A wire network of nine cells at flux 1/12 per square

· 1 · · ·
· 2 3 · ·
4 5 6 7 8
· 9 · · ·

Equal digits mark the unit squares of one cell, and thin wires follow the cells' outlines. With f = 1/12 flux quanta per square, bound the lowest eigenvalue λ of (−i d/ds − a)², where a is the vector potential along a wire and junctions are Kirchhoff. In a superconductor, λ sets the Little–Parks shift of Tc.

Bounds are rounded outwards (lower ones down, upper ones up). Percentages come from the printed bounds.

From the picture's lower left corner, the junctions are at A(1, 3), B(2, 3), C(1, 2), D(2, 2), E(3, 2), F(4, 2), G(1, 1), H(2, 1), I(3, 1), J(4, 1). A ring of length P whose flux is δ from an integer costs at least (2πδ/P)². Share out each wire's kinetic energy among rings:

cells enclosed | wires | P | flux | level | share | share×level ≥
1 | AB AB′ | 4 | 1/12 | π²/576 | 3/10 | 0.0051
3 | BD BE DE | 4 | 1/12 | π²/576 | 1/2 | 0.0085
8 | FJ FJ′ | 4 | 1/12 | π²/576 | 2/5 | 0.0068
4, 5 | CD CG′ DH GH | 6 | 1/6 | π²/324 | 2/5 | 0.0121
5, 9 | CD CG DH GH′ | 6 | 1/6 | π²/324 | 2/5 | 0.0121
7, 8 | EF EI FJ′ IJ | 6 | 1/6 | π²/324 | 2/5 | 0.0121
1, 2, 5 | AB′ AC BD CG DH GH | 8 | 1/4 | π²/256 | 1/10 | 0.0038
4, 5, 9 | CD CG′ DH GH′ | 8 | 1/4 | π²/256 | 1/10 | 0.0038
2, 3, 5, 6, 7 | AB AC BE CG EF FJ GH HI IJ | 10 | 5/12 | π²/144 | 1/5 | 0.0137
4, 5, 6, 7, 9 | CD CG′ DE EF FJ GH′ HI IJ | 12 | 5/12 | 25π²/5184 | 1/10 | 0.0047
1, 2, 3, 5, 6, 7 | AB′ AC BE CG EF FJ GH HI IJ | 12 | 1/2 | π²/144 | 1/10 | 0.0068
1, 2, 4, 5, 6, 9 | AB′ AC BD CG′ DE EI GH′ HI | 14 | 1/2 | π²/196 | 2/5 | 0.0201
2, 3, 5, 6, 7, 8 | AB AC BE CG EF FJ′ GH HI IJ | 12 | 1/2 | π²/144 | 1/5 | 0.0137

No wire's shares may exceed 1 in all, and each wire collects share×level from every ring through it. The phase θ is for later.

wire | cells beside it | ℓ | θ = 2πf∫x dy | share used | cost per probability
AB | 1, 2 | 1 | 0 | 7/10 | 0.0051 + 0.0137 + 0.0137 = 0.0325
AB′ | 1 | 3 | −π/6 | 9/10 | 0.0051 + 0.0038 + 0.0068 + 0.0201 = 0.0358
AC | 2 | 1 | −π/6 | 1 | 0.0038 + 0.0137 + 0.0068 + 0.0201 + 0.0137 = 0.0581
BD | 2, 3 | 1 | −π/3 | 1 | 0.0085 + 0.0038 + 0.0201 = 0.0324
BE | 3 | 2 | −π/2 | 1 | 0.0085 + 0.0137 + 0.0068 + 0.0137 = 0.0427
CD | 2, 5 | 1 | 0 | 1 | 0.0121 + 0.0121 + 0.0038 + 0.0047 = 0.0327
CG | 4, 5 | 1 | −π/6 | 1 | 0.0121 + 0.0038 + 0.0137 + 0.0068 + 0.0137 = 0.0501
CG′ | 4 | 3 | 0 | 1 | 0.0121 + 0.0038 + 0.0047 + 0.0201 = 0.0407
DE | 3, 6 | 1 | 0 | 1 | 0.0085 + 0.0047 + 0.0201 = 0.0333
DH | 5, 6 | 1 | −π/3 | 1 | 0.0121 + 0.0121 + 0.0038 + 0.0038 = 0.0318
EF | 7 | 1 | 0 | 1 | 0.0121 + 0.0137 + 0.0047 + 0.0068 + 0.0137 = 0.0510
EI | 6, 7 | 1 | −π/2 | 4/5 | 0.0121 + 0.0201 = 0.0322
FJ | 7, 8 | 1 | −2π/3 | 4/5 | 0.0068 + 0.0137 + 0.0047 + 0.0068 = 0.0320
FJ′ | 8 | 3 | −5π/6 | 1 | 0.0068 + 0.0121 + 0.0137 = 0.0326
GH | 5, 9 | 1 | 0 | 1 | 0.0121 + 0.0038 + 0.0137 + 0.0068 + 0.0137 = 0.0501
GH′ | 9 | 3 | π/6 | 1 | 0.0121 + 0.0038 + 0.0047 + 0.0201 = 0.0407
HI | 6 | 1 | 0 | 1 | 0.0137 + 0.0047 + 0.0068 + 0.0201 + 0.0137 = 0.0590
IJ | 7 | 1 | 0 | 1 | 0.0121 + 0.0137 + 0.0047 + 0.0068 + 0.0137 = 0.0510

The cheapest wire bounds the whole, so λ ≥ 0.0318, set by DH. From above, London's trial state has constant modulus. If its phase winds (0, 0, 0, 0, 0, 0, 0, 0, 0) times around the cells, its loop currents 2πj obey Kirchhoff's equations, with lengths as resistances and winding − flux as the source:

4j₁ − j₂ = −1/12
−j₁ + 4j₂ − j₃ − j₅ = −1/12
−j₂ + 4j₃ − j₆ = −1/12
4j₄ − j₅ = −1/12
−j₂ − j₄ + 4j₅ − j₆ − j₉ = −1/12
−j₃ − j₅ + 4j₆ − j₇ = −1/12
−j₆ + 4j₇ − j₈ = −1/12
−j₇ + 4j₈ = −1/12
−j₅ + 4j₉ = −1/12

Thus j ≈ (−0.03594, −0.06043, −0.05158, −0.03855, −0.07085, −0.06256, −0.04446, −0.03195, −0.03855), and Σj×(right side) ≈ 0.03624. Times 4π², over the total length 27, this gives λ ≤ 0.05299. The windings (0, 0, 1, 0, 0, 0, 0, 0, 0) give the next-lowest value, 0.3362.

Solving on each wire gives an exact count. The levels below k² number Σ⌊kℓ/π⌋ plus the negative pivots of the Hermitian matrix with diagonal Σ cot kℓ and off-diagonals −Σexp(iθ)/sin kℓ.

Here every kℓ is below π, so only the pivots count.

k | pivots, A to J | count
0.2292 | 9.79, 8.36, 11.3, 12.1, 11.6, 8.11, 7.06, 5.70, 5.91, 0.0044 | 0
0.2293 | 9.79, 8.35, 11.3, 12.1, 11.6, 8.11, 7.05, 5.70, 5.90, −0.00059 | 1

The count gives 0.052532 ≤ λ ≤ 0.052579. The rings reach 60% of that upper bound, and London's exceeds it by 0.78%.

The three methods at this and other fields:

flux f | rings' bound, best shares | λ | London's bound | windings
1/12 | 0.0327 | 0.052532 to 0.052579 | 0.0530 | (0, 0, 0, 0, 0, 0, 0, 0, 0)
1/6 | 0.102 | 0.189 to 0.190 | 0.212 | (0, 0, 0, 0, 0, 0, 0, 0, 0)
1/4 | 0.175 | 0.290 to 0.291 | 0.363 | (0, 0, 0, 0, 1, 0, 0, 0, 0)
1/3 | 0.147 | 0.389 to 0.390 | 0.505 | (0, 1, 0, 0, 0, 1, 0, 0, 0)
5/12 | 0.239 | 0.471 to 0.472 | 0.563 | (0, 0, 1, 0, 1, 0, 1, 0, 0)
1/2 | 0.333 | 0.516 to 0.517 | 0.578 | (0, 1, 0, 1, 0, 1, 0, 1, 1)